Cutting the anion of pleiadiene into fragments: lower bounds in the Hubbard model

The neutral parent is C₁₄H₁₀, with the SMILES C1=Cc2cccc3cccc(c23)C=C1. Its 14 carbons, numbered in that order, have one π orbital each, and the 16 bonds are 1–2–…–12, 13–14, 1–14, 3–12, 7–12 and 11–13. The Hamiltonian is H = −t Σ hᵢⱼ + U Σ nᵢ↑nᵢ↓, where hᵢⱼ = Σσ (c†ᵢσ cⱼσ + h.c.) hops along a bond. Here t = 1 and U = 6, so energies are in units of t.

We bound E₀, the lowest energy of this finite lattice model with 15 π electrons, using interacting pieces of at most seven atoms.

Bounds are rounded outwards (lower ones down, upper ones up). Gaps and percentages come from the printed numbers.

From above, the best determinant found gives −0.109 and a matrix-product state of bond dimension 200 gives E₀ ≤ −1.992, with a hopping energy of −12.6. For a lower bound, put xᵢ = nᵢ − 1 and qᵢ = xᵢ²/2. Since Σxᵢ = 1, the on-site terms equal 6Σqᵢ + 3, and any multiple μ(Σxᵢ − 1) can be subtracted. If H is cut into pieces, E₀ is at least the sum of their lowest eigenvalues, each taken over all electron numbers N and spins S (Anderson's bound).

Start with the stars (an atom and its neighbours). Each term is shared equally among those of the 14 pieces that contain it. Here μ = 1.8, which leaves a constant of 4.8. Like pieces share a row.

piece | how many | N, S | energy ≥
−0.5(h₁₂ + h₂₃) + 2(q₁ + q₂) + 1.5q₃ − 0.6(x₁ + x₂) − 0.45x₃ | 6 | 3, 1/2 | −0.652
−0.5(h₁₂ + h₁,₁₄) + 2(q₁ + q₂ + q₁₄) − 0.6(x₁ + x₂ + x₁₄) | 4 | 3, 1/2 | −0.619
−0.5(h₂₃ + h₃₄ + h₃,₁₂) + 2(q₂ + q₄) + 1.5(q₃ + q₁₂) − 0.6(x₂ + x₄) − 0.45(x₃ + x₁₂) | 3 | 4, 1 | −0.911
−0.5(h₃,₁₂ + h₇,₁₂ + h₁₁,₁₂) + 1.5(q₃ + q₇ + q₁₁ + q₁₂) − 0.45(x₃ + x₇ + x₁₁ + x₁₂) | 1 | 4, 1 | −0.970

So E₀ ≥ 4.8 − 6×0.652 − 4×0.619 − 3×0.911 − 0.970 = −5.291. The pieces' ground states disagree: ⟨h₂₃⟩ is 0.91 in {2, 3, 4, 12} but 1.18 in {1, 2, 3} (the symmetry-averaged trial state has 0.65), and ⟨q₁₂⟩ is 0.070 in {2, 3, 4, 12} but 0.152 in {3, 7, 11, 12} (the trial state has 0.126). Moving a little of a term to the piece where it contributes the higher energy raises the sum.

The next table tunes the shares, then adds a free-electron piece that spans the whole graph (its minimum is −Σ|one-electron levels|), and then lets overlapping pieces trade terms Sᵢ·Sⱼ, xᵢxⱼ and longer hops that cancel in the sum. Each entry has its own tuned μ.

pieces | how many | atoms in each | equal | tuned | free piece | trades | gap/hopping energy | seconds
bonds | 16 | 2 | −11.46 | −11.40 | −8.85 | −8.85 | 54% | 2.0
stars | 14 | 3–4 | −5.27 | −4.35 | −4.35 | −4.29 | 18% | 3.8
connected triples | 22 | 3 | −6.29 | −5.63 | −5.58 | −5.36 | 27% | 4.6
hexagons and heptagons | 3 | 6–7 | −3.33 | −3.28 | −3.28 | −3.28 | 10% | 65
connected sets of four | 35 | 4 | −6.09 | −3.95 | −3.95 | −3.83 | 15% | 13
bonds with all their neighbours | 16 | 4–6 | −5.00 | −3.66 | −3.66 | −3.50 | 12% | 23

For the hexagons and heptagons, the three steps remove 4%, 0% and 0% of the equal shares' gap.

Here is a whole certificate on the hexagons and heptagons, with the shares from the column “tuned” rounded. Here μ = 1.7, which leaves a constant of 4.7. Copies are images under the symmetry (1↔14, 2↔13, 3↔11, 4↔10, 5↔9, 6↔8). A piece's slack is its mean in the symmetry-averaged trial state less its bound.

piece | copies | N, S | energy ≥ | slack
−(h₁₂ + h₁,₁₄ + h₂₃ + h₁₁,₁₃ + h₁₃,₁₄) − 0.6(h₃,₁₂ + h₁₁,₁₂) + 6(q₁ + q₂ + q₁₃ + q₁₄) + 3.1(q₃ + q₁₁) + 1.8q₁₂ − 1.7(x₁ + x₂ + x₁₃ + x₁₄) − 0.8(x₃ + x₁₁) − 0.5x₁₂ | 1 | 8, 0 | −3.015 | 0.491
−(h₃₄ + h₄₅ + h₅₆ + h₆₇) − 0.4h₃,₁₂ − 0.5h₇,₁₂ + 2.9q₃ + 6(q₄ + q₅ + q₆) + 3q₇ + 2.1q₁₂ − 0.9x₃ − 1.7(x₄ + x₅ + x₆) − 0.85x₇ − 0.6x₁₂ | 2 | 6, 0 | −2.502 | 0.417

So E₀ ≥ 4.7 − 3.015 − 2×2.502 = −3.319. The slacks of all copies add up to 1.325, which is this certificate's gap up to rounding, and 63% of that lies in the piece on {3, 4, 5, 6, 7, 12} and its image. The best entry in the table of all the cuts gives −3.28 ≤ E₀ ≤ −1.992.